A lower bound worked in full for HNP with P–N–H at 180°, (3e, 3o)

The model geometry is Cs, with these bond lengths in Å: P–N 1.55; N–H 1.02. Angle: H–N–P 125°. From there the angle P–N–H is set to 180°. H is the Coulomb Hamiltonian of 3 electrons in the 3 natural orbitals of a ²A′ CASSCF/cc-pVDZ solution, with 10 inner orbitals (9 a′, 1 a″) kept full.

Orbitals (Cs labels; main atomic weights):
1 (a″): π(P–N); N 2p 59%, P 3p 40%
2 (a′): π*(P–N); P 3p 78%, N 2p 19%
3 (a″): π*(P–N); P 3p 58%, N 2p 41%

With E_pq = Σ_σ a†_pσ a_qσ, and leaving out the constant energy of the nuclei and inner orbitals, H = Σ h_pq E_pq + ½ Σ (pq|rs)(E_pq E_rs − δ_qr E_ps). The integrals below, rounded to whole millihartrees (mEh), define this finite model, whose lower bounds say nothing about the continuum. Those not related to them by permutation symmetry are zero.
h₁₁ = −1207, h₂₂ = −928, h₃₃ = −937, h₁₃ = 83
(11|11) = 459, (22|22) = 383, (33|33) = 445, (11|22) = 333, (11|33) = 439, (22|33) = 349
(12|12) = 10, (13|13) = 140, (23|23) = 16
(11|13) = −88, (12|23) = 5, (13|22) = 14, (13|33) = −66

Enclose its lowest doublet energy E by a trial state and a certificate short enough to check.

Energy bounds are rounded outwards (lower ones down, upper ones up), and floors on eigenvalues and the certificate's constant are rounded down. Gaps come from the printed energies.

The determinant Φ with occupations |210⟩ has E₀ = 2h₁₁ + h₂₂ + (11|11) + 2(11|22) − (12|12) = −2227. These orthogonal functions have its spin:
E₃₁²Φ/2, with coupling to Φ (13|13) = 140, lies −2h₁₁ + 2h₃₃ − (11|11) + (33|33) − 2(11|22) + 2(22|33) + (12|12) − (23|23) = 552 above it
On Φ and these, H − E₀ has the lower triangle [0; 140, 552]. The coefficients 1, −0.24 give E ≤ −2227 − 35.4048/1.0576 ≤ −2260.47. Full CI, which is numerically exact, gives E ≤ −2260.776, so the correlation energy E₀ − E is 33.776 mEh.

On 3 electrons, H is a sum over pairs of K = (h + h′)/2 + v, where h and h′ act on the pair's two electrons and v is their repulsion. A doublet has on average 1.5 singlet and 1.5 triplet pairs. Each costs at least K's lowest eigenvalue for its spin (the D condition). The normalized pair 11 has 2×(−1207)/2 + 459 = −748.0, and 12 has (−1207 − 928)/2 + 333 ± 10. Here are K's blocks, as rounded lower triangles, each with a floor on its eigenvalues that was proved by exact elimination.
Singlet 11, 13, 22, 33: [−748.0; −65.8, −493.0; 10.0, 7.1, −545.0; 140.0, −34.6, 16.0, −492.0] ≥ −816.6
Singlet 12, 23: [−724.5; 60.5, −567.5] ≥ −745.2
Triplet 12, 23: [−744.5; −50.5, −599.5] ≥ −760.4
Triplet 13: −773.0
So E ≥ −1.5×816.6 − 1.5×773.0 = −2384.4, a gap of 366% of the correlation energy.

Holes give the Q condition. The full shell has the Fock elements F₁₁ = −1207 + 459 + 2×333 − 10 + 2×439 − 140 = 646, F₂₂ = −928 + 383 + 2×333 − 10 + 2×349 − 16 = 793, F₃₃ = −937 + 445 + 2×439 − 140 + 2×349 − 16 = 928 and F₁₃ = −48, and the energy tr(h + F) = −705. Its 3 holes have −F for h and the same repulsion, and form 1.5 singlet and 1.5 triplet pairs.
Singlet 11, 13, 22, 33: [−187.0; −90.5, −208.0; 10.0, 7.1, −410.0; 140.0, −59.4, 16.0, −483.0] ≥ −541.4
Singlet 12, 23: [−376.5; 43.0, −495.5] ≥ −509.5
Triplet 12, 23: [−396.5; −33.0, −527.5] ≥ −535.4
Triplet 13: −488.0
So E ≥ −705 − 1.5×541.4 − 1.5×535.4 = −2320.2, a gap of 176%.

Subtracting squares first does better. Let γ_pq = ⟨E_pq⟩ and Γ_pq,rs = Σ_στ ⟨a†_pσ a†_qτ a_sτ a_rσ⟩ = Γ_qp,sr = Γ_rs,pq in a real state, so that ⟨H⟩ = Σ h_pq γ_pq + ½ Σ (pr|qs) Γ_pq,rs. ‖B‖² is ⟨B†B⟩ summed over any spin components, P†_pq = a†_p↑a†_q↓ + a†_q↑a†_p↓ (one term if p = q), and σ_pq = a†_p σ a_q with Pauli's matrices.
s₁ = ‖P†₁₁ − 0.9P†₁₃ + 0.24P†₃₃‖² = 2.6776 − 1.81γ₁₁ − 0.8676γ₃₃ + 2.232γ₁₃ + 0.5Γ₁₁,₁₁ + 0.81Γ₁₃,₁₃ + 0.81Γ₁₃,₃₁ + 0.0288Γ₃₃,₃₃ − 1.8Γ₁₁,₁₃ + 0.24Γ₁₁,₃₃ − 0.432Γ₁₃,₃₃
s₂ = ‖σ₁₃ − 0.47σ₁₁ − 0.24σ₃₁ − 0.05σ₂₂‖² = 0.8355γ₁₁ + 0.0075γ₂₂ + 3γ₃₃ − 2.82γ₁₃ − 0.6627Γ₁₁,₁₁ − 0.047Γ₁₂,₁₂ − 0.094Γ₁₂,₂₁ − 2.1152Γ₁₃,₁₃ − 1.0576Γ₁₃,₃₁ − 0.0075Γ₂₂,₂₂ + 2.1432Γ₁₁,₁₃ + 1.44Γ₁₁,₃₃ + 0.152Γ₁₂,₂₃ + 0.076Γ₁₂,₃₂
s₃ = ‖P†₂₂ + 0.36P†₁₁‖² = 1.1296 − 0.1296γ₁₁ − γ₂₂ + 0.0648Γ₁₁,₁₁ + 0.5Γ₂₂,₂₂ + 0.36Γ₁₁,₂₂
s₄ = ‖σ₁₁ + 0.44σ₁₃ − 0.1σ₃₁ − 0.03σ₂₂‖² = 3.03γ₁₁ + 0.0027γ₂₂ + 0.5808γ₃₃ + 2.64γ₁₃ − 3Γ₁₁,₁₁ + 0.06Γ₁₂,₁₂ + 0.12Γ₁₂,₂₁ − 0.4072Γ₁₃,₁₃ − 0.2036Γ₁₃,₃₁ − 0.0027Γ₂₂,₂₂ − 2.04Γ₁₁,₁₃ + 0.264Γ₁₁,₃₃ + 0.0408Γ₁₂,₂₃ + 0.0204Γ₁₂,₃₂

In ⟨H⟩ − 171.5s₁ − 61.5s₂ − 16.8s₃ − 0.9s₄, these coefficients change:
constant: −2.6776×171.5 − 1.1296×16.8 ≥ −478.19
γ₁₁: −1207 + 1.81×171.5 − 0.8355×61.5 + 0.1296×16.8 − 3.03×0.9 ≈ −948.52
γ₂₂: −928 − 0.0075×61.5 + 16.8 − 0.0027×0.9 ≈ −911.66
γ₃₃: −937 + 0.8676×171.5 − 3×61.5 − 0.5808×0.9 ≈ −973.23
γ₁₃: 166 − 2.232×171.5 + 2.82×61.5 − 2.64×0.9 ≈ −45.73
Γ₁₁,₁₁: 229.5 − 0.5×171.5 + 0.6627×61.5 − 0.0648×16.8 + 3×0.9 ≈ 186.12
Γ₁₂,₁₂: 333 + 0.047×61.5 − 0.06×0.9 ≈ 335.84
Γ₁₂,₂₁: 10 + 0.094×61.5 − 0.12×0.9 ≈ 15.67
Γ₁₃,₁₃: 439 − 0.81×171.5 + 2.1152×61.5 + 0.4072×0.9 ≈ 430.54
Γ₁₃,₃₁: 140 − 0.81×171.5 + 1.0576×61.5 + 0.2036×0.9 ≈ 66.31
Γ₂₂,₂₂: 191.5 + 0.0075×61.5 − 0.5×16.8 + 0.0027×0.9 ≈ 183.56
Γ₃₃,₃₃: 222.5 − 0.0288×171.5 ≈ 217.56
Γ₁₁,₁₃: −176 + 1.8×171.5 − 2.1432×61.5 + 2.04×0.9 ≈ 2.73
Γ₁₁,₂₂: 10 − 0.36×16.8 ≈ 3.95
Γ₁₁,₃₃: 140 − 0.24×171.5 − 1.44×61.5 − 0.264×0.9 ≈ 10.04
Γ₁₂,₂₃: 10 − 0.152×61.5 − 0.0408×0.9 ≈ 0.62
Γ₁₂,₃₂: 28 − 0.076×61.5 − 0.0204×0.9 ≈ 23.31
Γ₁₃,₃₃: −132 + 0.432×171.5 ≈ −57.91
Sharing each, unrounded, among its equal moments gives new integrals, and a new K.
Singlet 11, 13, 22, 33: [−576.28; −14.24, −464.03; 3.95, 7.07, −544.54; 10.04, −57.12, 16.00, −538.11] ≥ −578.77
Singlet 12, 23: [−578.58; 0.53, −577.45] ≥ −578.79
Triplet 12, 23: [−609.93; 0.09, −609.45] ≥ −609.95
Triplet 13: at least −596.65
So E ≥ −478.19 − 1.5×578.79 − 1.5×609.95 = −2261.30, a gap of 1.6%, and with the short trial state −2261.30 ≤ E ≤ −2260.47.

What each square buys, with the weights optimized afresh each time:
square | E ≥ with those up to it | E ≥ with all but it
s₁ | −2318.2 | −2353.7
s₂ | −2262.6 | −2291.9
s₃ | −2262.1 | −2262.6
s₄ | −2261.3 | −2262.1

A semidefinite program over all squares of aa, a†a† and a†a (DQG) certifies −2260.909 (a gap of 0.39%, in 0.02 s). Adding T1 and T2′, the sums of two squares of cubic operators whose three-electron terms cancel, gives −2260.777 (exact but for rounding).